Landau levels with both Rashba and Dresselhaus coupling

An electron in the continuum plane has H = ½π² + 0.6(σ_xπ_y − σ_yπ_x) + 0.1(σ_xπ_x − σ_yπ_y) − 0.05σ_z, with π = p + 0.25(−y, x) for a field B = 0.5, Pauli matrices σ and ħ = m = e = 1. With n the Landau index, the parity (−1)ⁿσ_z is conserved. Enclose E, the third Landau level of parity −1.

Bounds, including intermediate ones, are rounded outwards (lower ones down, upper ones up). Relative gaps and percentages come from the printed numbers.

The state (n, σ_z) has energy ½(n + ½) − 0.05σ_z. The Rashba term joins (n, ↑) to (n + 1, ↓), with the squared element 2·0.5·0.6²(n + 1) = 0.36(n + 1). The Dresselhaus term joins (n, ↓) to (n + 1, ↑), with 0.01(n + 1). The sector is a chain with energies aᵢ and bonds bᵢ from i to i + 1:
i | n, spin | aᵢ | bᵢ²
0 | 0, ↓ | 0.3 | 0.01
1 | 1, ↑ | 0.7 | 0.72
2 | 2, ↓ | 1.3 | 0.03
3 | 3, ↑ | 1.7 | 1.44
4 | 4, ↓ | 2.3 | 0.05
5 | 5, ↑ | 2.7 | 2.16
6 | 6, ↓ | 3.3 | 0.07
7 | 7, ↑ | 3.7 | 2.88
8 | 8, ↓ | 4.3 | 0.09
9 | 9, ↑ | 4.7 | 3.6
10 | 10, ↓ | 5.3 | 0.11
11 | 11, ↑ | 5.7 | 4.32

Cutting the chain gives upper bounds. For lower bounds, Cauchy–Schwarz trades each bond b of the tail for shifts −w and −b²/w of its two sites. If the tail then stays above ε, there are at most as many levels below ε as negative pivots dᵢ = aᵢ − ε − bᵢ²/dᵢ₊₁.

Keep 5 sites, with w alternating between 0.048 and 0.87 from b₄ on. Site 5 becomes 2.7 − 0.87 − 0.05/0.048 ≥ 0.788, and site 6 becomes 3.3 − 0.048 − 2.16/0.87 ≥ 0.769. Every two sites these rise by 0.58 and 0.17. At ε = 0.744:
  d₄ = 1.556 − 0.048 ≈ 1.508
  d₃ = 0.956 − 1.44/1.508 ≈ 0.001093
  d₂ = 0.556 − 0.03/0.001093 ≈ −26.9
  d₁ = −0.044 + 0.72/26.9 ≈ −0.0172
  d₀ = −0.444 + 0.01/0.0172 ≈ 0.14
With two negative pivots, E ≥ 0.744. The plain cut at ε = 0.763 has
  d₄ = 1.537
  d₃ = 0.937 − 1.44/1.537 ≈ 0.000110
  d₂ = 0.537 − 0.03/0.000110 ≈ −272
  d₁ = −0.063 + 0.72/272 ≈ −0.0604
  d₀ = −0.463 + 0.01/0.0604 ≈ −0.30
With three negative pivots, E ≤ 0.763.

Keep 10 sites, with w alternating between 0.8 and 0.027 from b₉ on. Site 10 becomes 5.3 − 0.027 − 3.6/0.8 ≥ 0.77300000, and site 11 becomes 5.7 − 0.8 − 0.11/0.027 ≥ 0.82592592. Every two sites these rise by 0.10 and 0.26. At ε = 0.74506545:
  d₉ = 3.95493455 − 0.8 ≈ 3.154935
  d₈ = 3.55493455 − 0.09/3.154935 ≈ 3.5264078
  d₇ = 2.95493455 − 2.88/3.5264078 ≈ 2.1382394
  d₆ = 2.55493455 − 0.07/2.1382394 ≈ 2.52219734
  d₅ = 1.95493455 − 2.16/2.52219734 ≈ 1.09853844
  d₄ = 1.55493455 − 0.05/1.09853844 ≈ 1.509419529
  d₃ = 0.95493455 − 1.44/1.509419529 ≈ 0.0009254277
  d₂ = 0.55493455 − 0.03/0.0009254277 ≈ −31.86251
  d₁ = −0.04506545 + 0.72/31.86251 ≈ −0.02246836
  d₀ = −0.44506545 + 0.01/0.02246836 ≈ 0.0000049
With two negative pivots, E ≥ 0.74506545. The plain cut at ε = 0.74506557 has
  d₉ = 3.95493443
  d₈ = 3.55493443 − 0.09/3.95493443 ≈ 3.532178048
  d₇ = 2.95493443 − 2.88/3.532178048 ≈ 2.139573494
  d₆ = 2.55493443 − 0.07/2.139573494 ≈ 2.5222176291
  d₅ = 1.95493443 − 2.16/2.5222176291 ≈ 1.0985452053
  d₄ = 1.55493443 − 0.05/1.0985452053 ≈ 1.50941968945
  d₃ = 0.95493443 − 1.44/1.50941968945 ≈ 0.000925409139
  d₂ = 0.55493443 − 0.03/0.000925409139 ≈ −31.8631591
  d₁ = −0.04506557 + 0.72/31.8631591 ≈ −0.022468941
  d₀ = −0.44506557 + 0.01/0.022468941 ≈ −0.0000068
With three negative pivots, E ≤ 0.74506557.

In exact arithmetic, with gaps relative to the cyclotron energy 0.5:
sites | first w | lower | upper | relative gap | seconds
3 | 0.21 | 0.5 | 2.0 | 3.0 | 0.03
4 | 0.96 | 0.73 | 1.64 | 1.8 | 0.04
5 | 0.048 | 0.744 | 0.763 | 0.038 | 0.03
6 | 0.86 | 0.7450 | 0.7526 | 0.015 | 0.04
8 | 0.82 | 0.745065 | 0.745113 | 9.6e-5 | 0.04
10 | 0.8 | 0.74506545 | 0.74506557 | 2.4e-7 | 0.04
12 | 0.79 | 0.74506545663 | 0.74506545676 | 2.6e-10 | 0.04

The eigenstate's weights on sites 0 to 9 are about 0.0012, 0.0235, 1.7e-5, 0.5849, 0.3697, 0.0153, 0.0052, 8.0e-5, 1.8e-5 and 1.7e-7 (uncertified). They give ⟨σ_z⟩ ≈ 0.248. Second-order perturbation theory from site 2 gives 1.3 + 0.72/0.6 − 0.03/0.4 ≈ 2.425, which is above the best upper bound by 336% of 0.5.

The first three levels of each parity:
parity | level | lower | upper
+1 | 1 | −0.17761 | −0.17760
+1 | 2 | 0.39861 | 0.39862
+1 | 3 | 1.10234 | 1.10235
−1 | 1 | 0.06186 | 0.06187
−1 | 2 | 0.32493 | 0.32494
−1 | 3 | 0.74506 | 0.74507
The ground level has parity +1, and the first gap lies between 0.23946 and 0.23948, against 0.1 without spin–orbit coupling.